Twelve strictly correlated electrons in a super-Gaussian cloud

In continuous three-dimensional space, twelve electrons have a density ρ ∝ exp(−r³). Pairs at distance d repel with w = 1/d. V is the least mean repulsion of any plan, a joint distribution of the 12 positions with density ρ.

Bounds on V are rounded outwards (lower ones down, upper ones up), and percentages come from the printed numbers unless stated otherwise.

A first bound uses only ∫r²ρ ≈ 12·0.9027 ≈ 10.83. As Σ_{i<j} d² = 12Σ|r_i|² − |Σr_i|², the mean d² of the 66 pairs is at most (2/11)·10.83 ≈ 1.969, and since w is falling and convex in d², V is at least 66 times w at that d²: V ≥ 47.0.

Upper bounds. The mean number N(r) within r is 1, 2, … at r = 0.443, 0.567, 0.660, 0.740, 0.814, 0.885, 0.957, 1.03, 1.12, 1.21, 1.35. Cut ρ into 2400 thin shells of equal weight, deal them into 200 equally likely configurations, optimize each one's angles and rotate it at random. Placing electrons at N(r) = t, 1 + t, 2 + t, … for 0 < t < 1 gives V ≤ 54.722, the zigzag t, 2 − t, 2 + t, 4 − t, 4 + t, … gives 54.643, and annealing the deal gives 54.622 (8 s).

Lower bounds. Suppose w ≥ g = u(r) + u(r′) + Σ_{l≤L} K_l(r, r′) P_l(cos θ) at all radii and mutual angles θ, where each kernel K_l is positive semidefinite. Summed over all pairs and self-pairs, its term is a sum of squared multipole moments, which average at least those of ρ (zero for l > 0). So V ≥ 11∫ρu + ½∬ρρK₀ − ½Σ∫ρK_l(r, r). A semidefinite program finds g in 20 radial splines, and interval arithmetic checks it everywhere, lowering it slightly where needed. Gaps to the best plan are relative to its repulsion:
L | unknowns | V ≥ | gap | time | g at r = r′ = 0.88
0 | 210 | 39.518 | 28% | 4 s | 0.568
1 | 420 | 51.482 | 5.7% | 9 s | 0.801 + 0.351 cos θ
2 | 630 | 53.762 | 1.6% | 8 s | 0.873 + 0.455 cos θ + 0.150 P₂
3 | 840 | 54.520 | 0.19% | 10 s | 0.920 + 0.540 cos θ + 0.250 P₂ + 0.080 P₃
4 | 1050 | 54.565 | 0.10% | 12 s | 0.936 + 0.572 cos θ + 0.292 P₂ + 0.113 P₃ + 0.025 P₄
6 | 1470 | no gain | 0.10% | 21 s | 0.936 + 0.571 cos θ + 0.291 P₂ + 0.112 P₃ + 0.025 P₄
Terms of g under 0.0005 in size are left out.

So 54.565 ≤ V ≤ 54.622. What follows is uncertified. In the best plan, multipole fluctuations account for 7% of the unrounded gap (l = 1), 5% (l = 2), 8% (l = 3) and 8% (l = 4). The rest is any other l, w − g on the plan's pairs, and discretization.

The bound's derivative approximates the Kantorovich potential v = δV/δρ; a trap −v would balance the repulsion. The last three columns are averages over the best plan, for an electron at r and for the count within r:
r | N(r) | ρ | v − v(1.6) | r² × outward force | distance to nearest neighbour | count's variance
0.26 | 0.21 | 2.8 | 6.47 | 0.20 | 0.76 | 0.17
0.37 | 0.59 | 2.7 | 6.10 | 0.53 | 0.77 | 0.24
0.55 | 1.84 | 2.4 | 5.27 | 1.58 | 0.80 | 0.19
0.66 | 3.00 | 2.1 | 4.67 | 2.50 | 0.78 | 0.90
0.76 | 4.26 | 1.8 | 4.09 | 3.42 | 0.79 | 0.19
0.84 | 5.37 | 1.6 | 3.62 | 4.14 | 0.85 | 0.79
0.93 | 6.63 | 1.3 | 3.09 | 4.91 | 0.87 | 0.60
1 | 7.59 | 1.1 | 2.70 | 5.50 | 0.90 | 0.48
1.1 | 8.83 | 0.76 | 2.16 | 6.35 | 0.92 | 1.30
1.2 | 9.87 | 0.51 | 1.66 | 7.04 | 0.94 | 0.80
1.4 | 11.23 | 0.18 | 0.758 | 8.05 | 1.1 | 0.34
1.6 | 11.80 | 0.048 | 0 | 8.86 | 1.2 | 0.16

How closely the rounded series for g follow w at r = r′ = 0.88 (rounded and not yet lowered, they can slightly exceed it):
θ | w | L = 1 | L = 2 | L = 4 | L = 6
15° | 4.353 | 1.140 | 1.447 | 1.859 | 1.856
30° | 2.195 | 1.105 | 1.361 | 1.651 | 1.649
45° | 1.485 | 1.049 | 1.232 | 1.383 | 1.383
60° | 1.136 | 0.977 | 1.082 | 1.129 | 1.129
75° | 0.933 | 0.892 | 0.931 | 0.932 | 0.932
90° | 0.804 | 0.801 | 0.798 | 0.799 | 0.800
105° | 0.716 | 0.710 | 0.695 | 0.714 | 0.714
120° | 0.656 | 0.626 | 0.627 | 0.656 | 0.656
150° | 0.588 | 0.497 | 0.573 | 0.587 | 0.588
180° | 0.568 | 0.450 | 0.568 | 0.568 | 0.569

Each program's dual is a relaxed pair distribution. In any plan 12 + 2⟨Σ_{i<j} P_l(cos θ)⟩ is a mean square, but these distributions need to keep it nonnegative only for l ≤ L:
l | L = 1 | L = 2 | L = 4 | L = 6 | plan
1 | 0.3 | 0.1 | 0.01 | 0.01 | 0.04
2 | −50 | 1.3 | 1.4 | 1.4 | 1.6
3 | 29 | −39 | 1.2 | 1.2 | 0.7
4 | 53 | 62 | 1.0 | 0.9 | 2.1
5 | −7 | 1.9 | 24 | 25 | 25
6 | −16 | 35 | 26 | 27 | 17

Some of the plan's configurations, as radii and angles from the outermost, with their repulsion before rounding:
1.7 at 0°, 1.1 at 79°, 1.1 at 175°, 1.0 at 110°, 1.0 at 94°, 0.99 at 94°, 0.78 at 120°, 0.78 at 121°, 0.72 at 47°, 0.65 at 48°, 0.65 at 48°, 0.20 at 145°: repulsion 54.9
1.6 at 0°, 1.2 at 81°, 1.1 at 168°, 1.1 at 111°, 1.0 at 120°, 0.94 at 69°, 0.82 at 58°, 0.75 at 59°, 0.71 at 107°, 0.68 at 118°, 0.50 at 30°, 0.29 at 139°: repulsion 54.7
1.5 at 0°, 1.2 at 84°, 1.2 at 103°, 1.1 at 165°, 0.99 at 121°, 0.96 at 72°, 0.81 at 59°, 0.77 at 103°, 0.68 at 57°, 0.64 at 126°, 0.48 at 36°, 0.35 at 135°: repulsion 54.7
1.4 at 0°, 1.4 at 89°, 1.2 at 97°, 1.2 at 173°, 0.91 at 66°, 0.91 at 111°, 0.88 at 113°, 0.86 at 67°, 0.59 at 48°, 0.59 at 128°, 0.53 at 48°, 0.39 at 129°: repulsion 54.5
1.4 at 0°, 1.4 at 89°, 1.2 at 96°, 1.2 at 175°, 0.93 at 67°, 0.93 at 113°, 0.86 at 66°, 0.86 at 112°, 0.57 at 47°, 0.56 at 128°, 0.53 at 49°, 0.43 at 129°: repulsion 54.5